Inner projections for two particles on a sphere, with Lorentzian repulsion

Two spin-½ fermions on the surface of a sphere in ℝ³ have H = −½(∇₁² + ∇₂²) + V, with V = 20/(1 + r²) along the chord r, for unit radius. E is the second level of symmetry ³D°, whose states are functions of r times (x₁y₂ − x₂y₁)(z₁ + z₂) + (x₁z₂ − x₂z₁)(y₁ + y₂).

Bounds are rounded outwards (lower ones down, upper ones up). Gaps come from the printed numbers.

Write the state as f(r) times the free state with orbital momenta 1 and 2. On f, H = 4 + K + V, and means ⟨…⟩ have the weight r³(4 − r²)² on [0, 2]. Here Krᵏ = ¼k(k + 8) rᵏ − k(k + 2) rᵏ⁻², so Kr² = −8 + 5r² and Kr³ = −15r + (33/4)r³. Its levels are 0, 5, 12, 21, 32, … ⟨Krᵏ⟩ = 0 and ⟨r⟩ = 128/105 give ⟨r²⟩ = 8/5, ⟨r³⟩ = 512/231, ⟨r⁴⟩ = 16/5, ⟨r⁵⟩ = 2048/429, ⟨r⁶⟩ = 256/35, ⟨r⁷⟩ = 8192/715 and ⟨r⁸⟩ = 128/7.

Schwarz's inequality gives V ≥ |g⟩⟨g|/⟨g²/V⟩ for any g. Choosing g = (K − ε)f makes this weaker repulsion solvable: it lifts as many of K's levels above ε as the quadratic form G = ⟨fg⟩ + ⟨g²/V⟩ has negative directions. Try f = 1 − (5/8)r², with Kf = 5 − (25/8)r² and 1/V = (1 + r²)/20:
⟨f²⟩ = ⟨1 − (5/4)r² + (25/64)r⁴⟩ = 1 − 2 + 5/4 = 1/4
⟨(1 + r²)f²⟩ = ⟨1 − (1/4)r² − (55/64)r⁴ + (25/64)r⁶⟩ = 1 − 2/5 − 11/4 + 20/7 = 99/140.
So G = (99/2800)(ε − 5)² − (1/4)(ε − 5), negative from 5.000 to 12.071. K's next level is 12, so this proves only E − 4 ≥ 12.

At ε = 13.48, two of three levels must be lifted:
f = 1 − 1.81r² + 0.875r³
g = 1 − 13.125r + 15.3488r² − 4.57625r³
⟨fg⟩ ≈ −0.1687
⟨g²/V⟩ ≈ 0.1113;
f = 1 − 34.6r² + 23r³
g = 263.32 − 345r + 293.408r² − 120.29r³
⟨fg⟩ ≈ −679.6069
⟨g²/V⟩ ≈ 679.5754.
G ≈ [[−0.0574, 0.000985], [0.000985, −0.0315]] is negative definite, so E − 4 ≥ 13.48. Bazley's projection on 2, 3, 4, 8 and 16 of K's eigenfunctions gives 12.000, 13.5458, 13.54908, 13.549227207 and 13.549227219.

Building f from the first n of 1, r², r³, …, with Rayleigh–Ritz in the same, encloses E − 4. Gaps are relative to V's shift of this level, about 8.55.
n | lower | upper | gap | time
3 | 13.48 | 13.61 | 1.5% | 10 ms
4 | 13.54884 | 13.54941 | 0.0067% | 20 ms
6 | 13.549227199 | 13.549227223 | 2.8×10⁻⁷% | 20 ms
So, with Bazley's lower bound, 17.549227219 ≤ E ≤ 17.549227223.